Counting the bound states of the well e^(−r) − e^(−8r)/2

In the continuum in three dimensions, H = −∇² + V(r) (ħ = 1, mass ½), with V(r) = −100(e^(−r) − e^(−8r)/2). For E = 0, −9 and −24, limit the number N(ℓ) of levels below E with angular momentum ℓ, and the total Σ(2ℓ + 1)N(ℓ).

Limits and their constants are rounded outwards to the digits shown (lower ones down, upper ones up), before being turned into whole counts. The tables' limits and the percentages come from the printed numbers.

In t = ln r, N(ℓ) counts the levels of −d²/dt² − q below −λ², where λ = ℓ + ½ and q = r²(E − V). At E = 0, q = 50r²(2 − e^(−7r))e^(−r), which peaks at r ≈ 2.0. As q ≤ 54.14 ≤ 7.5², only ℓ ≤ 6 can count (Hardy). Each nodal interval needs its own share of ∫q₊^p dt, where q₊ = max(q, 0) (Bargmann for p = 1, otherwise Glaser–Martin–Grosse–Thirring):
∫q₊ dt = 3175/32 ≈ 99.219, times 1/2, gives N ≤ 49.61/λ
∫q₊² dt ≈ 3741.1, times 3/16, gives N ≤ 701.5/λ³
∫q₊⁴ dt ≈ 7685800, times 945/8192, gives N ≤ 886700/λ⁷
Solvable wells in t, with y ∝ r^b, give both limits. Morse's c + A(2y − y²) has ⌈(√A − √(λ² − c))/|b| − ½⌉ levels. Pöschl and Teller's c + Ay/(1 + y)² has ⌈(√(A + b²/4) − 2√(λ² − c))/b − ½⌉ levels. A negative count means none. Interval arithmetic proves:
(a) Aimed at ℓ = 4, y = √(r/2) allows q ≥ −118.71 + 170(2y − y²), so N ≥ ⌈25.5768 − 2√(λ² + 118.71)⌉.
(b) Aimed at ℓ = 0, y = (r/1.6)² allows q ≥ −5.57 + 208y/(1 + y)², so N ≥ ⌈6.728 − √(λ² + 5.57)⌉.
(c) Aimed at ℓ = 4, y = (r/1.9)² allows q ≤ 1.87 + 216y/(1 + y)², so N ≤ ⌈6.866 − √(λ² − 1.87)⌉ for λ² > 1.87.
(d) Aimed at ℓ = 0, y = (r/1.8)² allows q ≤ 0.07 + 236y/(1 + y)², so N ≤ ⌈7.198 − √(λ² − 0.07)⌉.
The table has the three integral limits that depend on λ, which are to be rounded down, and the lettered ones, which are to be rounded up. Then come the range that all the limits prove, and the true N from a validated node count.
ℓ | p=1 | p=2 | p=4 | (a) | (b) | (c) | (d) | proved | N
0 | 99.3 | 5620 | 114000000 | 3.76 | 4.31 | none | 6.78 | 5–7 | 6
1 | 33.1 | 208 | 51900 | 3.58 | 3.93 | 6.25 | 5.73 | 4–6 | 5
2 | 19.9 | 44.9 | 1460 | 3.21 | 3.28 | 4.78 | 4.72 | 4–5 | 5
3 | 14.2 | 16.4 | 138 | 2.68 | 2.50 | 3.65 | 3.71 | 3–4 | 4
4 | 11.1 | 7.70 | 23.8 | 2.0005 | 1.64 | 2.58 | 2.71 | 3 | 3
5 | 9.02 | 4.22 | 5.83 | 1.16 | 0.74 | 1.54 | 1.71 | 2 | 2
6 | 7.64 | 2.56 | 1.81 | 0.20 | −0.19 | 0.52 | 0.71 | 1 | 1
The total, 136, is bracketed by 5 + 12 + 20 + 21 + 27 + 22 + 13 = 120 and 7 + 18 + 25 + 28 + 27 + 22 + 13 = 140. For ℓ ≤ 6, Bargmann alone allows 680, and all the integrals 511. Numerically, as λ rises from ½, N drops at λ ≈ 1.241, 2.520, 3.688, 4.788, 5.844 and 6.868. These have Σλ ≈ 24.949 and Σλ³ ≈ 701.39, which are 50% and 99.98% of their Lieb–Thirring limits, 49.61 and 701.5.

At E = −9, q = r²(−9 + 100e^(−r) − 50e^(−8r)), which peaks at r ≈ 1.3 and vanishes at 2.41. As q ≤ 30.87 ≤ 6.5², only ℓ ≤ 5 can count. The integrals are about 42.455, 921.09 and 619940, so N ≤ 21.23/λ, 172.8/λ³ and 71520/λ⁷.
(a) Aimed at ℓ = 4, y = r/1.3 allows q ≥ −20.57 + 51(2y − y²), so N ≥ ⌈6.641 − √(λ² + 20.57)⌉.
(b) Aimed at ℓ = 0, y = (r/1.4)^(3/2) allows q ≥ −0.84 + 31(2y − y²), so N ≥ ⌈3.211 − 2√(λ² + 0.84)/3⌉.
(c) Aimed at ℓ = 4, y = (r/1.3)³ allows q ≤ 10.09 + 84y/(1 + y)², so N ≤ ⌈2.596 − 2√(λ² − 10.09)/3⌉ for λ² > 10.09.
(d) Aimed at ℓ = 0, y = (r/0.99)^(5/2) allows q ≤ 0.07 + 164y/(1 + y)², so N ≤ ⌈4.647 − 4√(λ² − 0.07)/5⌉.
ℓ | p=1 | p=2 | p=4 | (a) | (b) | (c) | (d) | proved | N
0 | 42.5 | 1390 | 9160000 | 2.07 | 2.51 | none | 4.31 | 3–5 | 3
1 | 14.2 | 51.2 | 4190 | 1.86 | 2.03 | none | 3.47 | 3–4 | 3
2 | 8.50 | 11.1 | 118 | 1.46 | 1.43 | none | 2.66 | 2–3 | 2
3 | 6.07 | 4.04 | 11.2 | 0.91 | 0.79 | 1.62 | 1.86 | 1–2 | 2
4 | 4.72 | 1.90 | 1.92 | 0.25 | 0.14 | 0.48 | 1.06 | 1 | 1
5 | 3.86 | 1.04 | 0.47 | −0.49 | −0.51 | −0.39 | 0.26 | 0 | 0
The total, 45, is bracketed by 3 + 9 + 10 + 7 + 9 = 38 and 5 + 12 + 15 + 14 + 9 = 55.

At E = −24, q = 2r²(−12 + 50e^(−r) − 25e^(−8r)), which peaks at r ≈ 0.87 and vanishes at 1.43. As q ≤ 13.51 ≤ 4.5², only ℓ ≤ 3 can count. The integrals are about 16.5281, 155.75 and 20007, so N ≤ 8.265/λ, 29.21/λ³ and 2308/λ⁷.
(a) Aimed at ℓ = 2, y = (r/0.87)^(5/4) allows q ≥ −5.57 + 19(2y − y²), so N ≥ ⌈2.987 − 4√(λ² + 5.57)/5⌉.
(b) Aimed at ℓ = 0, y = (r/0.87)^(3/2) allows q ≥ −1.04 + 14(2y − y²), so N ≥ ⌈1.994 − 2√(λ² + 1.04)/3⌉.
(c) Aimed at ℓ = 2, y = (r/0.8)³ allows q ≤ 2.03 + 48y/(1 + y)², so N ≤ ⌈1.863 − 2√(λ² − 2.03)/3⌉ for λ² > 2.03.
(d) Aimed at ℓ = 0, y = (r/0.74)^(5/2) allows q ≤ 0.05 + 60y/(1 + y)², so N ≤ ⌈2.639 − 4√(λ² − 0.05)/5⌉.
ℓ | p=1 | p=2 | p=4 | (a) | (b) | (c) | (d) | proved | N
0 | 16.6 | 234 | 296000 | 1.05 | 1.23 | none | 2.29 | 2–3 | 2
1 | 5.51 | 8.66 | 136 | 0.74 | 0.78 | 1.56 | 1.46 | 1–2 | 1
2 | 3.31 | 1.87 | 3.79 | 0.23 | 0.19 | 0.50 | 0.65 | 1 | 1
3 | 2.37 | 0.69 | 0.36 | −0.40 | −0.44 | −0.26 | −0.15 | 0 | 0
The total, 10, is bracketed by 2 + 3 + 5 = 10 and 3 + 6 + 5 = 14.